Building a superpotential for the Lennard-Jones (8,6) potential, one function at a time

In the continuum in three dimensions, H = −∇² + V(r) (ħ = 1, mass ½), with V(r) = 1000(3/r⁸ − 4/r⁶). Bound the lowest level E with ℓ = 0 and with ℓ = 1 by factorizing H. Errors are relative to the binding energy.

Bounds are rounded outwards (lower ones down, upper ones up). Errors come from the printed numbers, unless stated otherwise.

For ℓ = 0 and any φ(r), let A = d/dr − 1/r + φ. On reduced radial functions H = A†A + L, where L = V + φ′ + 2φ/r − φ², so E ≥ inf L (Barta), as A†A ≥ 0. If the solution of Au = 0 has a finite norm and energy, it gives the upper bound ⟨L⟩. Maximizing inf L is a convex problem. Of 30 candidate terms, each step adds the one that does best and can be rounded and proved in interval arithmetic, with near ties going to the shorter formula. A few of the others, picked by rank, are compared with it, using unrounded and uncertified optima. The tables give each step's bounds, L at a few radii, and the time to round and prove the lower bound. Errors are measured from the middle of the node count's interval.

1. Alone, r e^(−4r²) leaves an error of 17%. Using e^(−5r) instead would make it about the same, and using r/(25 + r²) instead would make it about the same. With φ = −141r e^(−4r²), L = 3000/r⁸ − 4000/r⁶ − 423e^(−4r²) + 1128r²e^(−4r²) − 19881r²e^(−8r²) ≥ −994, tightest at r ≈ 1.0.
2. Adding r/(4 + r²) removes 98% of the error. That gain would be about as large with r e^(−0.5r), 99% with e^(−0.2r) and 95% with 1/r³. With φ = −1112r e^(−4r²) + 93.03r/(4 + r²), L = 3000/r⁸ − 4000/r⁶ + 279.09/(4 + r²) − 8840.6409r²/(4 + r²)² − 3336e^(−4r²) + 8896r²e^(−4r²) + 206898.72r²e^(−4r²)/(4 + r²) − 1236544r²e^(−8r²) ≥ −854.2, tightest at r ≈ 0.96 and 1.1.

A validated node count gives −851.91 < E < −851.90.
step | lower | error | upper | error | L(0.9) | L(0.97) | L(1) | L(1.1) | time
1 | −994 | 17% | u ∉ L² | – | −563 | −970 | −994 | −852 | 20 ms
2 | −854.2 | 0.27% | ∞ | – | −829.2 | −853.9 | −852.9 | −853.8 | 60 ms

At step 2 the dual optimum (uncertified), the lowest-energy distribution that these terms can't rule out, puts probabilities 0.42 and 0.58 at r ≈ 0.960 and 1.08. Its ⟨r⟩ ≈ 1.03 and ⟨V⟩ ≈ −922 compare with the true 1.03 and −923.

For ℓ = 1, L = V + φ′ + 4φ/r − φ².

1. Alone, a constant leaves an error of 17%. Using r/√(25 + r²) instead would make it about the same, and using r/(25 + r²) instead would make it about the same. With φ = 2, L = 3000/r⁸ − 4000/r⁶ + 8/r − 4 ≥ −997, tightest at r ≈ 1.0.
2. Adding r e^(−4r²) removes 98% of the error. That gain would be 98% as large with e^(−5r). With φ = 21 − 1192.6r e^(−4r²), L = 3000/r⁸ − 4000/r⁶ + 84/r − 441 − 5963e^(−4r²) + 50089.2r e^(−4r²) + 9540.8r²e^(−4r²) − 1422294.76r²e^(−8r²) ≥ −852.6, tightest at r ≈ 0.95 and 1.1.
3. Adding 1/r⁴ removes 38% of the error. That gain would be 76% as large with e^(−5r). With φ = 28 − 679r e^(−4r²) − 16.31/r⁴, L = 2733.9839/r⁸ − 4000/r⁶ + 913.36/r⁴ + 112/r − 784 − 22148.98e^(−4r²)/r³ − 3395e^(−4r²) + 38024r e^(−4r²) + 5432r²e^(−4r²) − 461041r²e^(−8r²) ≥ −851.6, tightest at r ≈ 0.97 and 1.1.

A validated node count gives −850.0015 < E < −850.0014.
step | lower | error | upper | error | L(0.9) | L(0.97) | L(1) | L(1.1) | time
1 | −997 | 17% | ∞ | – | −553 | −970 | −996 | −855 | 20 ms
2 | −852.6 | 0.31% | ∞ | – | −837.6 | −851.9 | −851.2 | −850.8 | 40 ms
3 | −851.6 | 0.19% | −849.941 | 0.0071% | −826.0 | −851.6 | −851.2 | −851.4 | 80 ms

At step 3 the dual optimum (uncertified), the lowest-energy distribution that these terms can't rule out, puts probabilities 0.5267 and 0.4733 at r ≈ 0.9695 and 1.096. Its ⟨r⟩ ≈ 1.03 and ⟨V⟩ ≈ −923 compare with the true 1.03 and −923.